Size consistency of a 2-RDM bound: 5 electrons in 4 orbitals of the methyleneamidogen radical with the three bonds at C in one plane, far from a copy

A. The methyleneamidogen radical (CH₂N, SMILES C=[N]), with the three bonds at C in one plane. Its heavy atoms lie in the xy plane. Bond lengths in Å: C–N 1.21. We keep 5 electrons in 4 localized ROHF/cc-pVDZ orbitals of the doublet, and freeze the other 10. Filled in the mean field: 1 = sp(N), 2 = π(C–N). Half filled: 3 = pz(N). Empty: 4 = π*(C–N).

B is a copy of A, with orbitals 5, 6, 7 and 8.

H = Σ h_pq E_pq + ½ Σ (pq|rs)(E_pq E_rs − δ_qr E_ps), where E_pq = a_p†a_q + b_p†b_q, and a and b annihilate up and down electrons. Our bounds are for this finite model, defined by these rounded integrals, with h_pq = h_qp, (pq|rs) = (qp|rs) = (rs|pq) and all others zero. All energies are in millihartree.
h11 = −2890, h22 = −2369, h33 = −2531, h44 = −2029, h55 = −2890, h66 = −2369, h77 = −2531, h88 = −2029, h24 = 458, h68 = 458
(11|11) = 767, (11|22) = 474, (11|33) = 603, (11|44) = 492, (22|22) = 514, (22|33) = 484, (22|44) = 514, (33|33) = 627, (33|44) = 486, (44|44) = 547, (55|55) = 767, (55|66) = 474, (55|77) = 603, (55|88) = 492, (66|66) = 514, (66|77) = 484, (66|88) = 514, (77|77) = 627, (77|88) = 486, (88|88) = 547
(12|12) = 41, (13|13) = 84, (14|14) = 58, (23|23) = 18, (24|24) = 152, (34|34) = 16, (56|56) = 41, (57|57) = 84, (58|58) = 58, (67|67) = 18, (68|68) = 152, (78|78) = 16
(11|24) = −174, (22|24) = −40, (33|24) = −125, (44|24) = −22, (55|68) = −174, (66|68) = −40, (77|68) = −125, (88|68) = −22
(12|14) = −46, (23|34) = −16, (56|58) = −46, (67|78) = −16

A and B are so far apart that they don't interact, but we treat them as one system, so N = 10. Does the error of a lower bound add over the two, and how cheaply can we bound the energy E of the lowest singlet to within 0.15, using no density matrix that covers a whole molecule? The variational 2-RDM (two-electron reduced density matrix) lower bound, or bootstrap, is a semidefinite program. Its unknowns are the one- and two-body moments (expectation values), and it minimizes ⟨H⟩ under conditions that the true state meets. The moments that it finds, the minimizer, need not be those of any state. They can be taken real, and averaged over spin rotations, the changes of orbitals' signs that leave H unchanged and a common phase of A's orbitals. We start with the sum rules ⟨N⟩ = 10, ⟨E_pq N⟩ = 10⟨E_pq⟩ and ⟨S²⟩ = 0, and with ⟨O†O⟩ ≥ 0 for every O that removes two electrons (the P condition), adds two (Q) or moves one (G). At each step we try further conditions, going on to larger ones, up to a limit, if none gains much. We shortlist them by their results, and from that list keep the cheapest that meets the target, or else the cheapest that gains at least half as much as the best.

For orbital 1, say, n1 = E11, m1 = 2 − n1, q1 = n1 − 1, S1 is its spin, and z1, s1 and d1 project on zero, single and double occupation. A configuration lists the number of electrons in each orbital. The upper bound comes from a trial state, here the lowest singlet eigenvector, at −15830.529. Its main configurations, with their weights rounded down, are 22102210 91.3%, 20122210 3.3%, 22102012 3.3%, 21112210 0.67%, 22102111 0.67%, 02122210 0.13%. Numbers are computed in floating point unless they are called proved. Proved bounds are rounded outwards. Unproved energies and gains can be off by 1 in their last digit, as we round them so that they add up. Working uses the printed numbers, an expectation value given without working uses the unrounded moments, and a 0 may be a small number rounded.

The best way to share the electrons is A with 5 electrons and spin ½, at −7915.2645, and B with 5 electrons and spin ½, at −7915.2645. On each alone, P, Q and G leave gaps of 1.208 and 1.208, which add up to 2.416. H has no terms that link A and B, so equally good minimizers can differ in the moments that do, and a difference or violation there may cost no energy.

Step 1. P, Q and G give −15834.081, which leaves a gap of 3.552. We show a few of the moments, rounded, in units of 10⁻⁴. We mostly pick ones that differ a lot from the trial state's, or that a test below depends on.
moment | meaning | trial state | minimizer
z6 | π(C–N) of B empty | 356 | 394
S2·S3 | spin correlation of π(C–N) of A and pz(N) of A | −23 | 119
S2·S7 | spin correlation of π(C–N) of A and pz(N) of B | −45 | −179
S3·S4 | spin correlation of pz(N) of A and π*(C–N) of A | −45 | 86
S3·S6 | spin correlation of pz(N) of A and π(C–N) of B | −45 | −179
S6·S7 | spin correlation of π(C–N) of B and pz(N) of B | −23 | 119
E42² | a pair from π(C–N) of A to π*(C–N) of A | −3688 | −3796
Against the trial state, the minimizer changes the terms of H that move no electrons by +3.92. Among the others, it saves most on moving a pair from π(C–N) of A to π*(C–N) of A (−1.65), then a pair from π(C–N) of B to π*(C–N) of B (−1.65), then a pair from sp(N) of A to π*(C–N) of A (−1.11).

From the trial state to the minimizer, A's mean number of electrons goes 5.0000 → 5.0000, its variance 0.0000 → 0.0005 and its squared spin 0.7500 → 0.7990. A's energy changes by −1.776, and B's by −1.776.

At each step we separately build a bound on each molecule's own energy, and may reserve a numbered test for one of them, even if other kinds of test promise more. To find the other numbered tests, we scan thousands of simple inequalities at the minimizer, and pick a few that it breaks, favouring short ones with a large estimated gain.

(1) W = S2·S7 − 3 S2·S3 vanishes unless π(C–N) of A has an unpaired electron. If only orbital 7 has one too, W ≥ −¾, and if only 3 has, W ≥ −¾. If both have, W is −½ in the quartet and ½ ± ½√13 in the doublets. So, rounding down, W ≥ −(11/8) s2.
⟨(11/8) s2 + S2·S7 − 3 S2·S3⟩ = (11/8)(60) + (−179) − 3(119) = −453.5, which is impossible. The trial state gives 121. Mixing in 453.5/574.5 ≈ 79% of the trial state would repair it, so alone it can close at most that much of the gap.

(2) The spin of π(C–N) of B can't pair fully with π(C–N) of A, pz(N) of A and π*(C–N) of A at once. They have spin j ≤ 3/2, and its product with a spin ½ is at least −(j + 1)/2. So S6·(S2 + S3 + S4) ≥ −(5/4) s6.
⟨(5/4) s6 + S2·S6 + S3·S6 + S4·S6⟩ = (5/4)(60) + 0 + (−179) + (−2) = −106, which is impossible. The trial state gives 43. So alone it can close at most 106/149 ≈ 71% of the gap.

(3) Let F be the part of H on molecule A.
Diagonalizing it for each number of electrons and spin that can occur there, and rounding down to eighths, shows that F is at least: (0, 0) 0, (1, ½) −2890, (2, 0) −5043.875, (2, 1) −5027, (3, ½) −6547.625, (3, 3/2) −6479.875, (4, 0) −7495.5, (4, 1) −7429.125, (4, 2) −7135, (5, ½) −7915.375, (5, 3/2) −7689, (6, 0) −7781.875, (6, 1) −7641.5, (7, ½) −7029.375, (8, 0) −5709.
With X = n1 + n2 + n3 + n4 − 5 and T = S1 + S2 + S3 + S4, it follows that F ≥ L = −7971.625 − 82 X + 261 X² + 75 T². This is a subsystem constraint.
As plain numbers, the minimizer has ⟨F⟩ = −7917.04, ⟨X⟩ = 0, ⟨X²⟩ = 0.0005 and ⟨T²⟩ = 0.799, so ⟨F − L⟩ = −7917.04 + 7971.625 + 82(0) − 261(0.0005) − 75(0.799) ≈ −5.47, which is impossible. The trial state gives 0.11.

Erdahl's T1 condition is ⟨O†O + OO†⟩ ≥ 0 for any sum O of products of three annihilators. The three-body terms cancel. T2 is like T1, but for products of a creator followed by two annihilators. Braces limit O to some orbitals. Three sets in braces give the orbitals for each of O's three factors. Doublet or quartet limits O to that spin. We can ask that a few orbitals have a positive reduced density matrix, with only the electron numbers and spins that the other orbitals can complete. Its higher moments are new unknowns, shared with any other condition on those orbitals.
A condition's cost is its number of Lagrange multipliers: one for an equation or inequality, and r(r + 1)/2 for each spin block with r rows, which makes 6304 for P, Q and G. Its least eigenvalue is that of its matrix at the current minimizer, in the moments' units, with a row for each distinct product of operators. Its gain is the rise in the bound when we add it and solve again. A density matrix has a row for each allowed state. Higher moments are chosen to make the least eigenvalue as large as possible, even where kept conditions share them.
We usually include T1 or T2 on one whole molecule, drawn at random. To search for good orbitals for another condition, we estimate the gains of many choices, solve with up to three of the most promising, and list the best. Other candidates may just take the orbitals of a numbered test. In all we solve with 11 conditions, and list 8.
condition | cost | least eigenvalue | gain
(1) alone | 1 | – | 0.309
(2) alone | 1 | – | 0.313
(3) alone | 1 | – | 1.015
T1 on {5,7}{6,8}{6,8} | 39 | −204 | 1.551
density matrix of {2,3,4} | 105 | −21 | 1.933
quartet T2 on {6,7,8}†{3,7,8}{6,7,8} | 171 | −194 | 1.518
T1 on {1,2,3,4} | 220 | −204 | 1.664
density matrices of {2,3,4}, {2,4,7} and {6,7,8} | 315 | −21 | 3.057
We keep T1 on {5,7}{6,8}{6,8}, and the gap falls to 2.001.

Step 2.
moment | meaning | trial state | minimizer
d8 | π*(C–N) of B doubly occupied | 370 | 379
m2n4 | holes in π(C–N) of A times electrons in π*(C–N) of A | 1493 | 1603
m2n8 | holes in π(C–N) of A times electrons in π*(C–N) of B | 63 | 532
n4n8 | electrons in π*(C–N) of A times electrons in π*(C–N) of B | 66 | 535
E42 | an electron from π(C–N) of A to π*(C–N) of A | 174 | 201

A's mean number of electrons goes 5.0000 → 4.9992, its variance 0.0000 → 0.0007 and its squared spin 0.7500 → 0.7424. A's energy changes by −1.316, and B's by −0.685.

(4) The spin of pz(N) of B can couple to π*(C–N) of B only while that holds one electron, and S7·S8 is −¾ in a singlet and ¼ in a triplet. So S7·S8 ≥ −¾ s8.
⟨¾ s8 + S7·S8⟩ = ¾(62) + (−58) = −11.5, which is impossible. The trial state gives 7.7. So alone it can close at most 11.5/19.2 ≈ 60% of the gap.

(5) An odd number of electrons in sp(N) of A, π(C–N) of A and π*(C–N) of A leaves a net spin. With Y = m1 + m2 − n4 − 1 and T = S1 + S2 − S4, Y + 2Tz is odd, so its square is at least 1, and averaging over rotations gives 3Y² + 4T² ≥ 3.
⟨Y²⟩ = ⟨1 − m1 − m2 + 3 n4 + 2 z1 + 2 z2 + 2 d4 + 2 m1m2 − 2 m1n4 − 2 m2n4⟩ = 10000 − 61 − 818 + 3(820) + 2(31) + 2(405) + 2(400) + 2(44) − 2(111) − 2(1603) = 9913
⟨T²⟩ = ⟨¾ s1 + ¾ s2 + ¾ s4 + 2 S1·S2 − 2 S1·S4 − 2 S2·S4⟩ = ¾(0) + ¾(8) + ¾(19) + 2(0) − 2(0) − 2(4) = 12.25
⟨3Y² + 4T² − 3⟩ = 3(9913) + 4(12.25) − 30000 = −212, which is impossible. The trial state gives 302. So alone it can close at most 212/514 ≈ 41% of the gap.

(6) X = m1 + m2 − n4, or 4 less the electrons in sp(N) of A, π(C–N) of A and π*(C–N) of A, takes integer values, so X² ≥ X.
⟨X⟩ = ⟨m1 + m2 − n4⟩ = 61 + 818 − 820 = 59
⟨X²⟩ = ⟨m1 + m2 + n4 + 2 z1 + 2 z2 + 2 d4 + 2 m1m2 − 2 m1n4 − 2 m2n4⟩ = 61 + 818 + 820 + 2(31) + 2(405) + 2(400) + 2(44) − 2(111) − 2(1603) = 31
⟨½X(X − 1)⟩ = ½(31) − ½(59) = −14, which is impossible. The trial state gives 0.

We solve with 13 conditions, and list 10.
condition | cost | least eigenvalue | gain
(4) alone | 1 | – | 0.022
(5) alone | 1 | – | 0.101
quartet T2 on {2,3,4} | 45 | −65 | 0.691
(4) for every choice of orbitals | 56 | – | 0.030
density matrix of {1,2,4} | 105 | −2.0 | 0.790
density matrix of {2,3,4} | 105 | −13 | 1.237
(5) for every choice of orbitals | 168 | – | 0.102
T1 on {1,2,3,4} | 220 | −104 | 0.937
density matrices of {1,2,4}, {2,3,4} and {2,4,7} | 315 | −13 | 1.374
T2 on {1,2,3,4} | 2380 | −169 | 1.421
We keep the density matrix of {2,3,4}, and the gap falls to 0.764.

Step 3.
moment | meaning | trial state | minimizer
z1 | sp(N) of A empty | 15 | 19
m6q7 | holes in π(C–N) of B times excess electrons in pz(N) of B | 0 | −14
n4m5 | electrons in π*(C–N) of A times holes in sp(N) of B | 2 | 89
q3m6 | excess electrons in pz(N) of A times holes in π(C–N) of B | 0 | 80
E85² | a pair from sp(N) of B to π*(C–N) of B | −748 | −895

A's mean number of electrons goes 5.0000 → 5.0003, its variance 0.0000 → 0.0002 and its squared spin 0.7500 → 0.7503. A's energy changes by −0.268, and B's by −0.496.

(7) An orbital that is empty or doubly occupied acts as a spin ½ (Anderson's pseudospin), which adding a pair flips. W = ¼[(n6 − 1)(n7 − 1) + (E67² + E76²)] is a product of the pseudospins of π(C–N) of B and pz(N) of B. It is ¼ or −¾ if neither is singly occupied, and otherwise 0. So W ≤ ¼(1 − s7).
⟨¼(1 − s7) − W⟩ = ⟨¼ − ¼ q7 − ¼ s7 + ¼ m6q7 − ½ E76²⟩ = 2500 − ¼(3) − ¼(9997) + ¼(−14) − ½(1) = −4, which is impossible. The trial state gives 0.

(8) An odd number of electrons in pz(N) of A leaves a net spin. With Y = q3 and T = 2 S1 − S3, Y + 2Tz is odd, so 3Y² + 4T² ≥ 3.
⟨Y²⟩ = ⟨1 − s3⟩ = 10000 − 9991 = 9
⟨T²⟩ = ⟨3 s1 + ¾ s3 − 4 S1·S3⟩ = 3(0) + ¾(9991) − 4(5) ≈ 7473
⟨3Y² + 4T² − 3⟩ = 3(9) + 4(7473) − 30000 = −81, which is impossible. The trial state gives 0.

We solve with 8 conditions, and list 6.
condition | cost | least eigenvalue | gain
T1 on {5}{7}{7} | 1 | −4.5 | 0.014
(7) alone | 1 | – | 0.007
density matrix of {1,3} | 15 | −2.5 | 0.059
quartet T2 on {6,8}†{6,8}{7,8} | 21 | −7.6 | 0.169
density matrix of {6,7,8} | 105 | −1.3 | 0.353
T2 on {1,2,3,4} | 2380 | −7.0 | 0.235
We keep the density matrix of {6,7,8}, and the gap falls to 0.411.

Step 4.
moment | meaning | trial state | minimizer
m1m6 | holes in sp(N) of A times holes in π(C–N) of B | 2 | 76
n4m5 | electrons in π*(C–N) of A times holes in sp(N) of B | 2 | 70
S1·S3 | spin correlation of sp(N) of A and pz(N) of A | 0 | 7
S5·S7 | spin correlation of sp(N) of B and pz(N) of B | 0 | 7
E41² | a pair from sp(N) of A to π*(C–N) of A | −748 | −853
Against the trial state, the minimizer changes the terms of H that move no electrons by +0.45. Among the others, it saves most on moving a pair from sp(N) of A to π*(C–N) of A (−0.61), then a pair from sp(N) of B to π*(C–N) of B (−0.32).

A's mean number of electrons goes 5.0000 → 4.9998, its variance 0.0000 → 0.0000 and its squared spin 0.7500 → 0.7512. A's energy changes by −0.235, and B's by −0.176.

(9) W = S1·S5 − 3 S1·S3 vanishes unless sp(N) of A has an unpaired electron. If only orbital 5 has one too, W ≥ −¾, and if only 3 has, W ≥ −¾. If both have, W is −½ in the quartet and ½ ± ½√13 in the doublets. So, rounding down, W ≥ −(11/8) s1.
⟨(11/8) s1 + S1·S5 − 3 S1·S3⟩ = (11/8)(0) + 0 − 3(7) = −21, which is impossible. The trial state gives 0.

(10) The spin of pz(N) of B can couple to sp(N) of B only while that holds one electron. So S5·S7 ≤ ¼ s5.
⟨¼ s5 − S5·S7⟩ = ¼(1) − 7 = −6.75, which is impossible. The trial state gives 0.

We solve with 11 conditions, and list 9.
condition | cost | least eigenvalue | gain
(10) alone | 1 | – | 0.089
(9) alone | 1 | – | 0.112
T1 on {1,2,4} | 37 | −2.7 | 0.115
(10) for every choice of orbitals | 56 | – | 0.175
density matrix of {1,2,3} | 105 | −0.87 | 0.232
quartet T2 on {1,6}†{1,4,5,7}{3,4,5,7} | 210 | −15 | 0.005
T1 on {1,2,3,4} | 220 | −2.7 | 0.116
density matrices of {1,2,3}, {1,3,4} and {5,7,8} | 315 | −0.87 | 0.411
(9) for every choice of orbitals | 336 | – | 0.170
We keep the density matrices of {1,2,3}, {1,3,4} and {5,7,8}, and the gap falls to 0.000.

In place of our additions, the density matrices of {1,2,3,4} and {5,6,7,8} would treat each molecule exactly, cost 1804 and leave 0.000. Since H conserves A's number of electrons, we could also fix it with further sum rules, and take the least of the bounds for all possible numbers. For those nearest the trial state's, P, Q and G alone then give −15278.209 for 4, −15833.908 for 5 and −15278.209 for 6.

T2′ extends T2 by letting each of its two squares add its own single annihilators, on any of the same orbitals, to O.
Our four additions cost 564, and meet the target. Leaving out each addition in turn would lose 0.039, 0.922, 0.258 and 0.411. So T1 on {5,7}{6,8}{6,8}, the costliest that the target can spare, could now be dropped, which would save 39 and leave a gap of 0.039. For comparison, P, Q and G would leave 0.925 with all of T1 at a cost of 15792, or 0.000 with all of T2′ at a cost of 164856.

For the conditions that we kept, the Lagrange multipliers write H as a constant plus terms with nonnegative expectation values (a sum-of-squares certificate, too long to print). Rounding them and the trial state, checking in exact arithmetic and rounding the result outwards proves −15830.530 ≤ E ≤ −15830.529.